Casimir inequalities for a spin-(3/2, 3/2, ½, ½) Heisenberg strip with four sites, one pentagon and one pendant spin per cell

Each cell n ∈ ℤ has spins aₙ, bₙ, cₙ and dₙ of lengths 3/2, 3/2, ½ and ½ (ħ = 1), and

H = Σₙ [2 (aₙ·bₙ + bₙ·aₙ₊₁) + aₙ·cₙ + cₙ·bₙ₊₁ + cₙ·dₙ].

Bound the ground-state energy per cell, e, in exact rationals by adding angular momenta.

Bounds and percentage ranges are rounded outwards (lower ends down, upper ends up), but a fraction's decimal after ≈ is rounded to the nearest. The gap and percentages come from the printed bounds.

Averaged over n, let x = ⟨aₙ·bₙ⟩, y = ⟨aₙ·cₙ + cₙ·bₙ₊₁⟩/2, z = ⟨bₙ·aₙ₊₁⟩ and u = ⟨cₙ·dₙ⟩, so that e = 2x + 2y + 2z + u. A block here is two groups of spins, with one coupling inside each and one between them. The pairs in a group of total length A add up to [A(A + 1) − Σs(s + 1)]/2, and groups of lengths A ≥ B have a scalar product in [−B(A + 1), AB]. A block's lowest level, averaged over its images under the lattice's symmetries, is a linear inequality on the means, and a linear program combines these.

Single bonds give x ≥ −15/4, y ≥ −5/4, z ≥ −15/4 and u ≥ −3/4, so e ≥ −15/2 − 5/2 − 15/2 − 3/4 = −73/4 = −18.25.

Blocks of three spins:
- b₁·(a₁ + a₂) ≥ −3/2×(3 + 1), so x + z ≥ −6 (the last optimum had −15/2).
- c₁·(a₁ + b₂) ≥ −½×(3 + 1), so y ≥ −1 (was −5/4).
- c₁·(a₁ + d₁) ≥ −½×(2 + 1), so y + u ≥ −3/2 (was −2).
Then e = 2(x + z) + y + (y + u) ≥ −12 − 1 − 3/2 = −29/2 = −14.5. An optimal point is x = −5/2, y = −1, z = −7/2, u = −1/2.

Blocks of four spins:
- a₂·(b₁ + b₂ + c₂) ≥ −3/2×(7/2 + 1), so x + y + z ≥ −27/4 (was −7).
Then e = (x + y + z) + (x + z) + (y + u) ≥ −27/4 − 6 − 3/2 = −57/4 = −14.25. An optimal point is x = −9/4, y = −3/4, z = −15/4, u = −3/4. Such blocks of five or six gain nothing in x, y, z and u alone.

Bring in the uncoupled p = ⟨bₙ·cₙ + cₙ·aₙ₊₁⟩/2 and q = ⟨aₙ·aₙ₊₁ + bₙ·bₙ₊₁⟩/2, which must cancel in the end:
- With a₁ + c₁ + a₂ of length ½, 3/2, 5/2 or 7/2, 7 b₁·(a₁ + c₁ + a₂) + 3 (a₁·c₁ + a₁·a₂ + c₁·a₂) is at least −35/4 − 45/4 = −20, −105/4 − 27/4 = −33, −147/4 + 3/4 = −36 or −189/4 + 45/4 = −36, so 7x + 3y + 7z + 10p + 3q ≥ −36.
- With a₁ + a₂ of length 0, 1, 2 or 3, 2 b₁·(a₁ + a₂) + a₁·a₂ is at least 0 − 15/4 = −15/4, −5 − 11/4 = −31/4, −9 − 3/4 = −39/4 or −12 + 9/4 = −39/4, so 2x + 2z + q ≥ −39/4.
- With a₁ + c₁ of length 1 or 2, −4 a₂·(a₁ + c₁) + 3 a₁·c₁ is at least −6 − 15/4 = −39/4 or −12 + 9/4 = −39/4, so 3y − 4p − 4q ≥ −39/4.
Then e = (2/21)(7x + 3y + 7z + 10p + 3q) + (2/3)(2x + 2z + q) + (y + u) + (5/21)(3y − 4p − 4q) ≥ −24/7 − 13/2 − 3/2 − 65/28 = −55/4 = −13.75. An optimal point is x = −25/8, y = −3/4, z = −21/8, u = −3/4, p = 1/8, q = 7/4.

Bring in the uncoupled r = ⟨bₙ·cₙ₊₁ + cₙ·aₙ₊₂⟩/2, which must cancel in the end:
- With b₁ + b₂ + c₂ of length ½, 3/2, 5/2 or 7/2, 7 a₂·(b₁ + b₂ + c₂) + 3 (b₁·b₂ + b₁·c₂ + b₂·c₂) is at least −35/4 − 45/4 = −20, −105/4 − 27/4 = −33, −147/4 + 3/4 = −36 or −189/4 + 45/4 = −36, so 7x + 7y + 7z + 3p + 3q + 3r ≥ −36.
- With b₂ + c₂ of length 1 or 2, −4 b₁·(b₂ + c₂) + 3 b₂·c₂ is at least −6 − 15/4 = −39/4 or −12 + 9/4 = −39/4, so 3p − 4q − 4r ≥ −39/4.
- b₁·c₂ ≤ ½×3/2, so r ≤ 3/4.
Then e = (94/455)(7x + 7y + 7z + 3p + 3q + 3r) + (18/65)(2x + 2z + q) + (12/65)(3y − 4p − 4q) + u + (18/455)(3p − 4q − 4r) − (6/13)r ≥ −3384/455 − 27/10 − 9/5 − 3/4 − 27/70 − 9/26 = −3489/260 ≈ −13.4192. An optimal point is x = −339/100, y = −141/260, z = −3123/1300, u = −3/4, p = 51/260, q = 477/260, r = 3/4.

All two-group blocks of up to six among seven consecutive spins (ordered a₁, b₁, c₁, d₁, a₂, …), with 16 unknowns, give e ≥ −13.3110 from 12 inequalities, a separate certificate that is not printed. The uncoupled p, q and r were picked with hindsight, by trying subsets of the means in this program's certificate.

From above, take products of blocks in which two groups at full length are coupled to their least total spin. The projection theorem gives the moments, and a bond between blocks has their product. Periods of 1 and 2 cells were searched.
- Single spins, repeated every cell: point a₁, c₁ up and b₁, d₁ down. Then x = −9/4, y = (3/4 − 3/4)/2 = 0, z = −9/4 and u = −1/4, so e ≤ −37/4 = −9.25.
- Pairs, repeated every cell: couple c₁ with d₁ to a singlet, so that ⟨c₁·d₁⟩ = −3/4; point a₁ up and b₁ down. Then x = −9/4, y = 0, z = −9/4 and u = −3/4, so e ≤ −39/4 = −9.75.
- Up to five spins, repeated every two cells: couple b₁ + b₂ (spin 3) with a₂ to total spin 3/2, pointing down, so that, for example, ⟨b₁·a₂⟩ = −3, ⟨bᶻ₁⟩ = −6/5 and ⟨aᶻ₂⟩ = 9/10; couple c₁ with d₁ to a singlet, so that ⟨c₁·d₁⟩ = −3/4; likewise c₂ with d₂; point a₁ up. Then x = (−9/5 − 3)/2 = −12/5, y = 0, z = (−3 − 9/5)/2 = −12/5 and u = −3/4, so e ≤ −207/20 = −10.35.

Numerically, locally translation-invariant density matrices on 8 spins certify e ≥ −12.813 (2 s for the best cluster tried), and a matrix-product state of bond dimension 32 certifies e ≤ −12.280 (1 s). The gap between the rational bounds −13.3110 (from all two-group blocks) and −207/20 is 2.96, about 24% of |e| ≈ 12.280. By the numerical bounds, the rational lower bound's own error is 16 to 35% of that gap.

The matrix-product state has x = −2.714, y = −0.238, z = −2.840, u = −0.695, p = 0.069, q = 1.759 and r = 0.192 (uncertified). Its excess over −3489/260, which includes its own error, is the sum of each inequality's slack times its multiplier:

inequality | slack | multiplier | product
7x + 7y + 7z + 3p + 3q + 3r ≥ −36 | 1.516 | 94/455 | 0.313
2x + 2z + q ≥ −39/4 | 0.401 | 18/65 | 0.111
3y − 4p − 4q ≥ −39/4 | 1.724 | 12/65 | 0.318
u ≥ −3/4 | 0.055 | 1 | 0.055
3p − 4q − 4r ≥ −39/4 | 2.153 | 18/455 | 0.085
r ≤ 3/4 | 0.558 | 6/13 | 0.258

These products, from the rounded means, add up to 1.140.